A one-dimensional cluster A₂B with contact forces

The real line holds two bosons A of mass 1 and one particle B of mass 9. H = Σpᵢ²/2mᵢ + Σgᵢⱼδ(xᵢ − xⱼ) over three pairs (ħ = 1), where g(AA) = 1 and g(AB) = −3. Is A₂B stable, and where is the bottom E of its spectrum?

Decimal bounds, including those on the margin of stability, are rounded outwards (lower ones down, upper ones up). Percentages come from the printed bounds.

A pair of reduced mass μ has the cusp exp(−κ|x|), with κ = −μg: κ(AA) = −1 × 1/2 = −1/2 and κ(AB) = 3 × 9/10 = 27/10. So AB is bound at −½ × 27/10 × 3 = −81/20.

Hall–Post: the internal kinetic energy is the sum of the pairs' relative ones with weights (mᵢ + mⱼ)/11, and each weight divides that pair's energy. Dropping the AA repulsion leaves E ≥ −2 × (81/20)/(10/11) = −891/100 = −8.9100.

Barta: E is at least the least Hψ/ψ of any positive ψ. The product ψ of the three cusps cancels every δ, and decays in each gap at the rate a = Σκ of the pairs spanning it. With vᵢ = −∂ᵢ ln ψ/mᵢ, the two orderings up to reflection have
ordering | a | v | Hψ/ψ = −Σ½mv² | probability
AAB | 11/5, 27/5 | −11/5, −16/5, 3/5 | −121/50 − 128/25 − 81/50 = −229/25 | 22/49
ABA | 11/5, 11/5 | −11/5, 0, 11/5 | −121/50 − 121/50 = −121/25 | 27/49
The least value, in AAB, proves E ≥ −229/25 = −9.1600. The probabilities go as 1/Πa, halved for ABA with no separate mirror image, and averaging gives E ≤ −1661/245 ≤ −6.7795.

The v need not be a gradient. Squaring ∂ᵢ + mᵢvᵢ proves E ≥ −max Σ½mv² whenever the separation speeds of two neighbours, before and after their exchange, add up to at least −2g: −2 for AA and 6 for AB. The optimum rounds to this, with v reversed and negated in mirror images.
ordering | v | Σ½mv²
AAB | −1.84, −2.84, 0.52 | 6.9424
ABA | −2.64, 0, 2.64 | 6.9696
In AAB, for instance, AA has 2 × (−1) = −2 and AB has 3.36 + 2.64 = 6 with ABA. Hence E ≥ −6.9696.

For an upper bound, let the rate in a gap depend freely on the two groups that it separates: a = 2.4 for A–AB and 5.2 for B–A₂.
ordering | probability | v | Σ½mv² | contacts Σga
AAB | 0.4800 | −2.4, −2.8, 26/45 | 8.302 | 2.4 − 15.6 = −13.2
ABA | 0.5200 | −2.4, 0, 2.4 | 5.760 | −7.2 − 7.2 = −14.4
The unrounded entries give E ≤ −6.8437, and sums of 3, 8 and 24 such functions, with identical particles told apart and then symmetrized, give −6.8750, −6.8823 and −6.8846 (0.65 s).

Against E ≤ −6.8846, relative gaps are 29% for Hall–Post, 33% for Barta and 1.0% for the unrounded v, whose bound is −6.9552 (6 ms). Dropping the AA repulsion lowers that to −8.121. Uncertified, the optimum's multipliers (and the trial state) give probability 0.470 (0.503) to ABA and 0.530 (0.497) to AAB, while ⟨δ⟩ is 0.98 (1.08) for AA and 2.48 (2.48) for AB.

Thresholds are −81/20 for A + AB and 0 for B + A₂. So A₂B is stable, by at least 2.8346 and at most 2.9052, against A + AB.